One electron on the bare nuclei of C₃H₅P (SMILES CC#CP)

The 9 nuclei of C₃H₅P are fixed by this idealized Z-matrix, in bohr and degrees:
C1
C2 C1 2.75
C3 C2 2.25 C1 180
P4 C3 3.45 C2 180
H5 C1 2.05 C2 111
H6 C1 2.05 C2 111 H5 −120
H7 C1 2.05 C2 111 H5 120
H8 P4 2.65 C3 98 H5 120
H9 P4 2.65 C3 98 H8 95
One nonrelativistic electron in ℝ³ has H = −½Δ − Σ Zᵢ/rᵢ in atomic units. We enclose the deepest levels of this ion, C₃H₅P³⁷⁺.

Bounds are rounded outwards (lower ones down, upper ones up). Percentages come from the printed numbers.

Near a nucleus Z, the other 8 attract by Φ + U₁ + U₂ + …, where the multipole Uₗ has the angular mean square (Mₗrˡ)²/(2l+1), so M₁ is the field. Its 1s level should be near e = −Z²/2 − Φ. Distances are shown rounded, but all sums use them unrounded.
P4: Φ = 6/8.45 + 6/5.7 + 6/3.45 + 3×1/9.38 + 2×1/2.65 ≈ 4.576, so e ≈ −117.076. The fields, 0.50 from C3, 0.18 from C2, 0.14 from H8, 0.14 from H9 and 4 more, combine to M₁ = 0.790; M₂ = 0.143 and M₃ = 0.065.

Cutting space into disjoint balls and their exterior, with Neumann conditions, lowers every level. For a nucleus alone in a ball of radius d, the slopes of hydrogen's regular s and p solutions at Zd give floors, in units of Z²: P (d = 1) has its first two levels above −0.501×225 and −0.126×225; C (d = 0.7) has no level under −0.522×36; H (d = 0.6) has no level under −2.557. In P4's ball the others attract by at most Σ Z/(distance − 1) ≈ 6/7.45 + 6/4.7 + 6/2.45 + 3×1/8.38 + 2×1/1.65, which rounds up to 6.2. The exterior's potential is harmonic, so it is lowest on some ball's surface. For each ball, here are that attraction, the floors under its first two levels, and the floor under the potential on its surface.
ball | others | first | second | surface
C1 | 8.8 | −27.6 | – | −17.4
C2 | 11.1 | −29.9 | – | −19.7
C3 | 11.8 | −30.6 | – | −20.4
P4 | 6.2 | −119.0 | −34.6 | −21.2
H8 (the worst H) | 11.2 | −13.8 | – | −12.9
So at most one level lies under ρ = −34.6, set by P4's second level, and the ground energy is at least −119, against −722 for the united atom. The balls tried give no ρ a full hartree above the 1s levels of C, so those aren't enclosed.

With that count, Temple's lower bound lies about σ²/(−34.6 − e) under the energy of a trial function with variance σ². A plain 1s has σ² ≈ M₁²/Z² + 9M₂²/2Z⁴ + 45M₃²/Z⁶. The factor 1 + Σ Uₗ(1/(lZ²) + r/((l+1)Z)), over l ≤ L, cancels those multipoles and gains about 9M₁²/4Z⁴ + 15M₂²/2Z⁶ + 525M₃²/8Z⁸.
P4: σ² ≈ 0.790²/225 + 0.143²/11250 + 0.065²/253125 ≈ 0.0028, and with every remainder bounded it is at most 0.0028, costing 0.0028/82.5 = 3.4×10⁻⁵. Polarizing gains 2.8×10⁻⁵ + 1.3×10⁻⁸ + 1.1×10⁻¹⁰, and leaves σ² ≤ 2.0×10⁻⁶, 2.3×10⁻⁸, 5.7×10⁻⁹ for L = 1, 2, 3.

Temple's and Ritz's bounds take 90 ms of interval arithmetic. The table has the level's enclosure without polarization, its widths before rounding as L grows, and the best enclosure.
level | near | L=0 | widths at L=1, 2, 3 | best | width/Φ
1 | P4 | [−117.076336, −117.076301] | 2×10⁻⁸, 3×10⁻¹⁰, 7×10⁻¹¹ | [−117.076329455, −117.076329454] | 2×10⁻⁸%

To more digits P4's e is in [−117.0763018, −117.0763017], so level 1 lies between 2.76×10⁻⁵ and 2.78×10⁻⁵ below it. The balls' −119 was 1.6% too low.